Consistent marginals for a spin-½ chain of period two with XZZ, XZ and ZX terms

Each cell n ∈ ℤ has two spins ½, with Pauli matrices (Xₙ, Yₙ, Zₙ) and (X′ₙ, Y′ₙ, Z′ₙ), and

H = Σₙ [−X′ₙZₙ₊₁Z′ₙ₊₁ + 0.5 X′ₙZₙ₊₁ + 2 ZₙX′ₙ].

Bound the ground-state energy per cell, e, by requiring a cluster's density matrix to look translation invariant.

Gaps and percentages come from the printed, rounded numbers, unless stated otherwise.

On the consecutive sites 1′, 2, 2′, sharing each term equally among its copies gives

K = −X′₁Z₂Z′₂ + (1/2) X′₁Z₂ + 2 Z₂X′₂,

whose translates add up to H. The lowest of the 8 levels of K is −(1 + 2√5)/2 ≈ −2.7361. So e ≥ −2.7361 (bounds are verified and rounded outwards). Averaged over translations, the true state has the same reduced density matrix (marginal) on sites 1′ and on 2′, and minimizing ⟨K⟩ under that condition raises the bound to −2.6926. To see what matters, each row below requires one more operator to have the same mean on all its copies in the cluster. Each was picked for its gain and simplicity, from up to 13 tried at that step.

operator | copies' means in the previous optimal density matrix | e ≥ | part of the full gain so far
Z′ₙ | 0.00, −0.45 | −2.6926 | 100%

The multipliers of these conditions add terms that cancel between translates. Rounded, they give the certificate

K′ = −X′₁Z₂Z′₂ + 0.5 X′₁Z₂ + 2 Z₂X′₂ + 0.2 Z′₁ − 0.2 Z′₂.

The lowest of the 8 levels of K′ is −2.6929. So e ≥ −2.6929. The last row's −2.6926 uses the multipliers before rounding, in a separate certificate.

On sites 1′…3′, equal shares give −2.70583, and equal marginals on 1′, 2, 2′ and on 2′, 3, 3′ give −2.68109.

operator | copies' means in the previous optimal density matrix | e ≥ | part of the full gain so far | lost if only this row is dropped (from unrounded values)
Z′ₙ | 0.00, −0.34, −0.42 | −2.68483 | 85% | 20%
ZₙX′ₙ | −0.934, −0.940 | −2.68245 | 95% | 12%
X′ₙZₙ₊₁ | −0.941, −0.933 | −2.68109 | 100% | 5%

Rounded, the multipliers of these conditions give

K″ = −0.5 X′₁Z₂Z′₂ − 0.5 X′₂Z₃Z′₃ − 0.08 X′₁Z₂ + 0.58 X′₂Z₃ + 1.935 Z₂X′₂ + 0.065 Z₃X′₃ + 0.445 Z′₂ − 0.445 Z′₃.

The lowest of the 32 levels of K″ is −2.681101. So e ≥ −2.68111. The last row's −2.68109 uses the multipliers before rounding, in a separate certificate.

Matrix-product states of bond dimension χ give e ≤ −2.680686 (χ = 2) and −2.680687 (χ = 4 to 32). The best product state found has −2.671721, so the correlation energy is about 0.008966. The table's three lower bounds impose no condition, equal means for the terms of H, and equal marginals. The gap from the third to −2.680687 is given relative to the correlation energy.

best cluster tried of each length | states | no condition | terms of H | marginals | gap | time
1′, 2, 2′ | 8 | −2.7361 | −2.7361 | −2.6926 | 133% | 0.01 s
1…2′ | 16 | −2.915 | −2.7361 | −2.6926 | 133% | 0.01 s
1′…3′ | 32 | −2.70583 | −2.6862 | −2.68109 | 4.5% | 0.01 s
1…3′ | 64 | −2.775 | −2.6862 | −2.68109 | 4.5% | 0.03 s
1′…4′ | 128 | −2.698 | −2.6841 | −2.680701 | 0.16% | 0.2 s
1…4′ | 256 | −2.742 | −2.6841 | −2.680701 | 0.16% | 3 s

Hence −2.680701 ≤ e ≤ −2.680687. The lower bound comes from the marginals on sites 1′…4′, by a separate certificate that is not printed. On sites 1…4′, operators outside H close 99.6% of the gap left at −2.6841.

uncertified mean | optimum on 3 spins | on 8 | trial state
X′ₙZₙ₊₁Z′ₙ₊₁ | 0.371 | 0.330 | 0.330
X′ₙZₙ₊₁ | −0.928 | −0.940 | −0.940
ZₙX′ₙ | −0.928 | −0.940 | −0.940
Z′ₙ | −0.345 | −0.330 | −0.330

With coefficient g on O = ZₙX′ₙ, equal marginals within sites 1′…4′ and freshly optimized trial states with χ ≤ 16 give:

g | e ≥ | e ≤ | product state | gap | ⟨O⟩ at the optimum | in the trial state
0.5 | −1.33813 | −1.33730 | −1.29904 | 2.2% | −0.822 | −0.824
1 | −1.76530 | −1.76511 | −1.74250 | 0.84% | −0.882 | −0.882
2 | −2.680701 | −2.680687 | −2.671721 | 0.16% | −0.940 | −0.940
3 | −3.635100 | −3.635097 | −3.630922 | 0.072% | −0.965 | −0.965
4 | −4.607294 | −4.607293 | −4.605079 | 0.045% | −0.978 | −0.978